Barta bounds for the 1sσ level of ClH¹⁷⁺ at R = 0.2

An electron in ℝ³ has H = −½Δ − 17/r_A − 1/r_B in atomic units, with A and B fixed 0.2 apart. With ξ = (r_A+r_B)/0.2 and η = (r_B−r_A)/0.2, 1sσ is f(ξ)g(η), where f has no node and g has no node. We enclose its energy E without any integral.

Bounds are rounded outwards (lower ones down, upper ones up). Gaps come from the printed bounds.

The atomic ψ = exp(−17r_A) has Hψ/ψ = −289/2 − 1/r_B, which has no floor. With both cusps, exp(−17r_A − r_B) has Hψ/ψ = −145 − 17cos θ, where AB subtends θ at the electron, so −162 ≤ E ≤ −128.

For E = −50p², 2r_Ar_B(H−E) acts on fg as the sum of
X = −(ξ²−1)∂² − 2ξ∂ + p²(ξ²−1) − 3.6ξ and Y = −(1−η²)∂² + 2η∂ + p²(1−η²) − 3.2η.
X's lowest eigenvalue α and Y's lowest β grow with p and cancel at 1sσ, so α + β ≥ 0 at some p proves E ≥ −50p². By Barta's inequality they lie within the ranges of Xf/f and Yg/g for positive trial functions.

From below, take p = 1.74, t = (ξ−1)/(ξ+1) in [0,1), and f = (ξ+1)^(0.04) e^(−1.74ξ). Then Xf/f has the term (3.48×1.04 − 3.6)ξ ≥ 0.0192, and the rest is −0.1792 − 0.0016t, which runs from −0.1792 at t = 0 to −0.1808 at 1. Adding the ξ term's 0.0192, α ≥ −0.162.
Put g = exp(∫v dη) with v = 1.6 + 0.1η. Then Yg/g = 3.0276 − 3.2η − 3.0276η² − (1−η²)(2.66 + 0.32η + 0.01η²) + 2η(1.6 + 0.1η)
= 0.3676 − 0.32η − 0.1776η² + 0.32η³ + 0.01η⁴,
whose turning and end values are 0.2000 at η = −1, 0.4473 at −0.42, 0.1655 at 0.78 and 0.2000 at 1. So β ≥ 0.165, α + β ≥ 0.003, and E ≥ −50(1.74)² ≥ −151.4. Here and below, coefficients are shown rounded, but each step and value uses the exact ones.

From above, take p = 1.725, and f = (ξ+1)^(0.04) e^(−1.725ξ). Then Xf/f has the term (3.45×1.04 − 3.6)ξ ≤ −0.012, and the rest is −0.178 − 0.0016t, which runs from −0.1780 at t = 0 to −0.1796 at 1. Adding the ξ term's −0.012, α ≤ −0.190.
Put g = exp(∫v dη) with v = 1.67 + 0.02η. Then Yg/g = 2.9756 − 3.2η − 2.9756η² − (1−η²)(2.8089 + 0.0668η + 0.0004η²) + 2η(1.67 + 0.02η)
= 0.1667 + 0.0732η − 0.1271η² + 0.0668η³ + 0.0004η⁴,
whose turning and end values are −0.1000 at η = −1, 0.1800 at 0.44, 0.1783 at 0.82 and 0.1800 at 1. So β ≤ 0.181, α + β ≤ −0.009, and E ≤ −50(1.725)² ≤ −148.78.

At p = 1.74, β's floor 0.165 becomes −3.00 without the coefficient 1.6 and 0.00 without the coefficient 0.1. Without (ξ+1)^(0.04), Xf/f would fall like −0.12ξ and give no bound.

Tuning p and the polynomials in the two exponents, of the listed degrees in t and η, gives these bounds on E. It starts from a fit to the finite-difference results below. The slack is how far the floors lie under α and β at the true p.
degrees | lower | upper | gap/(−E) | slack under α, β | time
0, 0 | −538 | −32 | 338% | 0.001, 3 | 4 ms
0, 1 | −163 | −149 | 9.4% | 0.001, 0.2 | 30 ms
1, 2 | −150.8 | −149.3 | 1.0% | 2×10⁻⁵, 0.03 | 70 ms
1, 3 | −149.73 | −149.45 | 0.19% | 2×10⁻⁵, 0.005 | 70 ms
2, 4 | −149.534 | −149.478 | 0.037% | <10⁻⁶, 0.0009 | 80 ms
3, 6 | −149.4947 | −149.4922 | 0.0017% | <10⁻⁶, 3×10⁻⁵ | 0.1 s
4, 8 | −149.493264 | −149.493244 | 1.3×10⁻⁵% | <10⁻⁶, <10⁻⁶ | 0.1 s

Finite differences, uncertified, give E ≈ −149.493 and α = −β ≈ −0.1829. At degree 2, the best Yg/g touches its floor at −1.00 (weight 0.10) and 0.78 (weight 0.90), the weights being the Lagrange multipliers of the search for the highest floor. As a distribution these have ⟨η⟩ = 0.60 and ⟨η²⟩ = 0.65, against the true 0.70 and 0.58.